A lower bound on the ¹P° energy of Cl¹³⁺, starting from three moments of the distance between electrons

In Cl¹³⁺, N = 4 electrons move around a fixed nucleus of charge Z = 17. In atomic units their nonrelativistic Hamiltonian is H = Σ h_i + Σ 1/r_ij, with h = −½∇² − Z/r and the second sum over the 6 pairs. We bound E, the lowest energy with total spin S = 0, orbital angular momentum L = 1 and odd parity, in the continuum and not just in a basis set. H conserves those and the z components of S and L, so we fix them all. States and levels of H always mean those of this sector. Working is shown rounded, but the final bounds have been verified in interval arithmetic from the exact integrals. Bounds on E are rounded outwards, and the windows between them come from the printed numbers. Some other working uses unrounded values, so its last digits may not match, and a number printed as zero may only be small.

Shells and pairs
The levels of h are −Z²/2n², which is −144.5 for the K shell (1s) and −36.125 for the L shell (2s and 2p). Call everything orthogonal to them external, or X. There h ≥ −Z²/18 = −16.06. The lowest occupation of the shells is K²L², with a one-electron energy of −(5/4)Z² = −361.25. Its only ¹P° term comes from the configuration 1s² 2s 2p.

The mean of any function of r₁₂ in a pair state is a combination of the direct and exchange radial integrals F^k and G^k of its k-th Legendre component. For Z = 1 these are:
integral | r₁₂ | 1/r₁₂ | 1/r₁₂²
F⁰(1s,1s) | 35/16 | 5/8 | 2/3
F⁰(1s,2s) | 1007/162 | 17/81 | 0.09007
G⁰(1s,2s) | −896/19683 | 16/729 | 512/10935
F⁰(1s,2p) | 2549/486 | 59/243 | 0.08833
G¹(1s,2p) | −896/2187 | 112/2187 | 256/3645
F⁰(2s,2p) | 2001/256 | 83/512 | 17/420
G¹(2s,2p) | −837/256 | 45/512 | 3/56

They scale as 1/Z, Z and Z². Here are the pair states at Z = 17, with the mean number of pairs that the ¹P° term has in each.
pair | number | integrals | ⟨r₁₂⟩ | ⟨1/r₁₂⟩ | ⟨1/r₁₂²⟩
1s² ¹S | 1 | F⁰ | 0.1287 | 10.62 | 192.7
1s2s ¹S | 1/2 | F⁰ + G⁰ | 0.3630 | 3.941 | 39.56
1s2s ³S | 3/2 | F⁰ − G⁰ | 0.3683 | 3.195 | 12.50
1s2p ¹P° | 1/2 | F⁰ + (1/3)G¹ | 0.3005 | 4.418 | 32.29
1s2p ³P° | 3/2 | F⁰ − (1/3)G¹ | 0.3166 | 3.837 | 18.76
2s2p ¹P° | 1 | F⁰ + (1/3)G¹ | 0.3957 | 3.254 | 16.86

The upper bound
Summed over the pairs, the repulsion is 10.62 + (1/2)·3.941 + (3/2)·3.195 + (1/2)·4.418 + (3/2)·3.837 + 3.254 = 28.61, so the hydrogenic state has the energy −332.64. With Z − q in place of Z in its orbitals, it has −(5/4)(Z² − q²) + 1.683(Z − q). That is least at q = 0.673, and gives E ≤ −333.20. Hydrogenic orbitals with the separate charges 16.7 for 1s, 15.7 for 2s and 15.1 for 2p, made orthogonal in order of n, give E ≤ −333.56.

A first lower bound
Bazley's inequality says that 1/r₁₂ ≥ Π(Π r₁₂ Π)⁻¹Π for any projector Π on pair states. For each pair we may choose Π according to where the other electrons are, since that commutes with everything that acts on the pair. Take Π to project on the KK, KL or LL pair states, whichever makes the number of K electrons 2. The resulting Hamiltonian conserves the occupation of the shells. With two K electrons, each pair within the K and L shells keeps a repulsion of 1/⟨r₁₂⟩. All other pairs keep nothing.

In K²L² the repulsion kept is 7.771 + (1/2)·2.755 + (3/2)·2.715 + (1/2)·3.328 + (3/2)·3.159 + 2.527 = 22.15, which gives an energy of −339.10. In K²LX, the K and L electrons must have spin 1/2. Of such terms, 1s² 2s ²S keeps the least repulsion, 7.771 + (1/2)·2.755 + (3/2)·2.715 = 13.22. In the same way, each other occupation that occurs in the sector has a floor under its energy.
occupation | one-electron energy ≥ | lowest term | repulsion kept | floor
K²LX | −341.18 | 1s² 2s ²S | 13.22 | −327.96
K²X² | −321.11 | 1s² ¹S | 7.77 | −313.34
KL³ | −252.88 | – | 0 | −252.88
KL²X | −232.81 | – | 0 | −232.81
KLX² | −212.74 | – | 0 | −212.74
L⁴ | −144.50 | – | 0 | −144.50
L³X | −124.43 | – | 0 | −124.43
L²X² | −104.36 | – | 0 | −104.36
Of the remaining occupations that symmetry doesn't rule out, KX³ has the lowest floor, −192.67.
Every floor is higher, so E ≥ −339.10.

Spending the spare energy
The other occupations have energy to spare, and we can trade it for more repulsion in the lowest one. Write V = 1/r₁₂, W = Π(Π r₁₂ Π)⁻¹Π and Q = 1 − Π. Bazley's inequality loses Δ = ΠVΠ − W. For any operator Y, expanding (1 − r₁₂Y)†V(1 − r₁₂Y) ≥ 0 gives V ≥ Y + Y† − Y†r₁₂Y. With Y = (1 − τ)W + τVΠ, that is V ≥ ΠVΠ − (1 − τ)²Δ + τ(QVΠ + ΠVQ). The last term takes the pair out of Π, and we remove it by completing a square with any κ > 0:
V ≥ ΠVΠ − (1 − τ)²Δ − τ²σ²/κ − κQ, where σ² = ΠV²Π − (ΠVΠ)².
The best τ is Δκ/(Δκ + σ²), which recovers τΔ. In return, a pair that is outside Π now attracts with strength κ. We use this only where the other electrons' shells are those of K²L² less a pair in Π, with its own κ and τ for KK, KL and LL pairs, and keep Bazley's inequality elsewhere.

For example, 1s2p ³P° has Δ = 3.837 − 1/0.3166 = 0.678 and σ² = 18.76 − 3.837² = 4.04. For small κ a class of pairs recovers about κΔ²/σ². Q can be divided as well. Let a pair with both electrons external pay κ′ in place of κ. If σ′² is the share of σ² that comes from such states, then σ²/κ becomes (σ² − σ′²)/κ + σ′²/κ′. Finding σ′² takes further exact integrals, beyond the three moments. Summed over the pairs:
pairs | Δ | σ² | σ′² | Δ²/σ²
KK | 2.85 | 79.8 | 55.4 | 0.10
KL | 2.88 | 27.9 | 10.3 | 0.30
LL | 0.727 | 6.27 | 3.71 | 0.084

Each other occupation pays for every pair whose removal leaves the same shells as removing a pair from K²L². Its spare energy, the height of its floor above −339.10, has to cover both that payment and the gain in the bound.
occupation | spare energy | payment
K²LX | 11.14 | 2κ_KL + κ_LL
K²X² | 25.76 | κ′_LL
KL³ | 86.22 | 3κ_KK + 3κ_KL
KL²X | 106.3 | κ_KK + 2κ_KL
KLX² | 126.4 | κ′_KL
L⁴ | 194.6 | 6κ_KK
L³X | 214.7 | 3κ_KK
L²X² | 234.7 | κ′_KK

The occupation with the least to spare for each payment is K²LX. A unit of its spare energy buys at first 0.30/2 = 0.15 from KL pairs or 0.084 from LL pairs, if κ′ = κ. It pays nothing for KK pairs, so only the other occupations limit κ_KK. We optimize the prices in several forms, to two digits, and note which occupation has the least left over.
form | κ_KK | κ_KL | κ_LL | κ′_KK | κ′_KL | κ′_LL | least left over | gain
all equal | 3.3 | 3.3 | 3.3 | 3.3 | 3.3 | 3.3 | K²LX | 1.23
only KK pairs | 28 | 0 | 0 | 28 | 0 | 0 | KL³ | 1.43
only KK and KL pairs | 23 | 4.4 | 0 | 23 | 4.4 | 0 | K²LX | 2.19
only KK and LL pairs | 28 | 0 | 9.3 | 28 | 0 | 9.3 | K²LX | 1.80
κ′ = κ in each class | 24 | 3.8 | 1.3 | 24 | 3.8 | 1.3 | K²LX | 2.22
all free | 24 | 3.2 | 1.5 | 230 | 120 | 22 | K²LX | 3.16

The proof
KK pairs: σ²/κ is 24.4/24 + 55.4/230 = 1.26, so take τ = 0.69 ≈ 2.85/(2.85 + 1.26). The loss is 0.31²·2.85 + 0.69²·1.26 = 0.873.
KL pairs: σ²/κ is 17.6/3.2 + 10.3/120 = 5.58, so take τ = 0.34 ≈ 2.88/(2.88 + 5.58). The loss is 0.66²·2.88 + 0.34²·5.58 = 1.90.
LL pairs: σ²/κ is 2.56/1.5 + 3.71/22 = 1.88, so take τ = 0.28 ≈ 0.727/(0.727 + 1.88). The loss is 0.72²·0.727 + 0.28²·1.88 = 0.524.
So K²L² keeps a repulsion of 28.61 − 3.30 = 25.31, for an energy of −335.94. After paying, the lowest other floors are −327.96 − 2·3.2 − 1.5 = −335.86 for K²LX, −313.34 − 22 = −335.34 for K²X² and −252.88 − 3·24 − 3·3.2 = −334.48 for KL³.

Result
−335.94 ≤ E ≤ −333.56. The window of 2.38 is 8.3% of the hydrogenic state's repulsion, where Bazley's inequality alone left 5.54.